Be³⁺ in a harmonic well and in an electric field of 40: a moment bootstrap for the energy, and which identities to add

An electron moves at distance r from a nucleus of charge 4 fixed at the origin. A harmonic trap centred on the origin has frequency 6 along z and 0 across. An electric field of 40 is parallel to z. E is the ground-state energy. In atomic units
  H = −∇²/2 + V, with V = −4/r + 40z + 18z².
A large variational calculation gives E ≈ −21.72574 (computed). The task is to prove a lower bound without a basis set.

The configurations are |z| ≤ r. The lowest state is unique and has no nodes, so it is a function of r and z. With Δ = ∇²,
  |∇r|² = 1, |∇z|² = 1, ∇r·∇z = z/r, Δr = 2/r, Δz = 0.

Let ψ be the lowest state, ⟨X⟩ the mean of X with weight |ψ|², and g = ∇ ln ψ. For any function f, ⟨f(H − E)⟩ = 0, which after integrating by parts reads
  ⟨f|g|²/2 + f(V − E) − Δf/4⟩ = 0.
For any vector field Y, integrating by parts gives
  ⟨Y·g + div Y/2⟩ = 0,
where div(h∇v) = ∇h·∇v + hΔv. Here Y and ∇f must stay bounded near the charges, have no jumps, and grow at most like a power, so that no boundary term is left. The bootstrap keeps a few of these identities, forgets that they come from a wave function, and allows any probability distribution of the configuration and of g that satisfies them. The bound is the lowest energy of any allowed distribution. An identity that this distribution already satisfies can't improve it alone. One that it violates may not either, if other distributions tie with it. To prove a bound, add the identities with multipliers, so that f and Y become sums, and κ multiplies the virial theorem, ⟨|g|²/2 − V′/2⟩ = 0, where V′ is the derivative of V with respect to a dilation, which multiplies each term by its degree in length. Completing the square in g gives
  ⟨f(V − E) − κV′/2 − Δf/4 + div Y/2 − |Y|²/(2(f + κ))⟩ ≤ 0, provided that f ≥ 0 and f + κ ≥ 0.
So if the function in these brackets is nowhere negative with E₀ in place of E, then (E − E₀)⟨f⟩ ≥ 0, and E ≥ E₀. “Proved” means that this was verified rigorously for all configurations by Bernstein subdivision. Proved bounds are rounded down, and the gaps and their percentages come from the bounds and E as printed. Limits are for ε → 0⁺, and a vanishing probability can still add to a mean that is large there. The distributions are rounded, so they meet even the kept identities only to within about 3% of their terms.

Each round scans a list of 28 simple identities for single additions, taking each f with its matching Y. It also looks for groups, by adding all the identities up to some degree and, if they gain, dropping the least useful in turn. It sets aside additions that gain too little, are numerically doubtful, or would bring more than 6 new identities or 17 in all. Of the rest it keeps the one with the largest estimate of ln(old gap/new gap)/(n + 1), even if another has a better bound. Here n is the number of identities added, and the gap is to the computed E. Any other additions shown are picked afterwards, and only if their bounds are worse and don't nearly tie. The tests on the distributions also come afterwards, and play no part in the choice.

Start with (1) and (2):
  (1) f = 1: ⟨|g|²⟩/2 − 4⟨1/r⟩ + 40⟨z⟩ + 18⟨z²⟩ − E = 0.
  (2) Y = ∇r: ⟨∇r·g⟩ + ⟨1/r⟩ = 0.
With f = 1 and Y = 4∇r, E ≥ −30.3 is proved, which leaves a gap of 8.6 to the computed E.
The allowed distribution with the lowest energy is about this one (computed), which no wave function has:
  probability 1 at r = 1.1, z = −1.1 (along −z), with g = −4∇r
  probability 3.1ε at r = ε, z = 0 (at the origin, at 90° to +z), with g = −4∇r

Round 1. Some of the candidate identities, tested on this distribution with E = −30.3:
  (3) f = r: ⟨r|g|²⟩/2 − ⟨1/r⟩/2 − 4 + 40⟨rz⟩ + 18⟨rz²⟩ − E⟨r⟩ = 0.
    Here the left side is 8.8 − 2.0 − 4.0 − 48.4 + 24.0 + 33.3 ≈ 11.7.
  (4) Y = r∇r: ⟨r∇r·g⟩ + 3/2 = 0.
    Here the left side is −4.40 + 1.50 ≈ −2.90.
  (5) Y = ∇z: ⟨∇z·g⟩ = 0.
    Here the left side is 4.00.
  (6) Y = z∇r: ⟨z∇r·g⟩ + 3⟨z/r⟩/2 = 0.
    Here the left side is 4.40 − 1.50 ≈ 2.90.
  (7) Y = z∇z: ⟨z∇z·g⟩ + 1/2 = 0.
    Here the left side is −4.40 + 0.50 ≈ −3.90.
  (8) The virial theorem, from ⟨[H, G]⟩ = 0 for the generator G of dilations: ⟨|g|²⟩/2 − 2⟨1/r⟩ − 20⟨z⟩ − 18⟨z²⟩ = 0.
    Here the left side is 8.0 − 8.0 + 22.0 − 21.8 ≈ 0.2.
Adding identities to those kept so far would give (computed):
  (3) and (4): E ≥ −25.8
  (5), (6) and (7): E ≥ −24.2
  (8): no gain (meaning under about 1% of what is left to gain)
  (5): no gain
Keep (5), (6) and (7). Leaving one of them out would give, for example (computed):
  (5) and (7) alone: E ≥ −28.9
  (5) and (6) alone: E ≥ −25.2
With f = 1 and Y = (4.1 + 2z)∇r + (3.67 + 2.3z)∇z, E ≥ −24.3 is proved, which leaves a gap of 2.6.

Round 2. Some of the candidate identities:
  (9) f = z²: ⟨z²|g|²⟩/2 − 1/2 − 4⟨z²/r⟩ + 40⟨z³⟩ + 18⟨z⁴⟩ − E⟨z²⟩ = 0.
  (10) f = r²: ⟨r²|g|²⟩/2 − 3/2 − 4⟨r⟩ + 40⟨r²z⟩ + 18⟨r²z²⟩ − E⟨r²⟩ = 0.
  (11) Y = r²∇r: ⟨r²∇r·g⟩ + 2⟨r⟩ = 0.
  (12) Y = z²∇r: ⟨z²∇r·g⟩ + 2⟨z²/r⟩ = 0.
Adding identities to those kept so far would give (computed):
  (3) and (4): E ≥ −24.16
  (10) and (11): E ≥ −24.16
  (8): no gain
  (9) and (12): E ≥ −23.32
Keep (9) and (12). Leaving one of them out would give, for example (computed):
  (9) alone: no gain
With f = 1 + 1.2z² and Y = (4 + 9.2z + 8z²)∇r + (3 + 2z)∇z, E ≥ −23.37 is proved, which leaves a gap of 1.6.

Round 3. Some of the candidate identities:
  (13) Y = z²∇z: ⟨z²∇z·g⟩ + ⟨z⟩ = 0.
Adding identities to those kept so far would give (computed):
  (3) and (4): E ≥ −22.91
  (13): E ≥ −22.04
  (8): no gain
Keep (13). With f = 1 + 0.64z² and Y = (4.05 + 6.6z + 5z²)∇r + (3.91 − 1.6z − 3.8z²)∇z, E ≥ −22.05 is proved, which leaves a gap of 0.32.

Round 4. Some of the candidate identities:
  (14) Y = r∇z: ⟨r∇z·g⟩ + ⟨z/r⟩/2 = 0.
  (15) Y = rz∇z: ⟨rz∇z·g⟩ + ⟨r⟩/2 + ⟨z²/r⟩/2 = 0.
  (16) f = z: ⟨z|g|²⟩/2 − 4⟨z/r⟩ + 40⟨z²⟩ + 18⟨z³⟩ − E⟨z⟩ = 0.
Adding identities to those kept so far would give (computed):
  (3), (4), (8), (14) and (15): E ≥ −21.79
  (3) and (4): no gain
  (16): E ≥ −22.02
  (8): E ≥ −21.97
Keep (3), (4), (8), (14) and (15). Leaving one of them out would give, for example (computed):
  (3), (4), (8) and (14) alone: E ≥ −21.97
  (3), (4), (14) and (15) alone: E ≥ −21.84
With f = 1 + 4.31r + 0.61z², Y = (8.415 + 9r + 10.4z + 5z²)∇r + (3.706 + 28.6r − 10.7z + 25rz − 6z²)∇z and κ = 0.7, E ≥ −21.793 is proved, which leaves a gap of 0.067.
One more round was tried, but did not end in a better proved bound.

With 13 identities, the gap is 0.78% of the first one.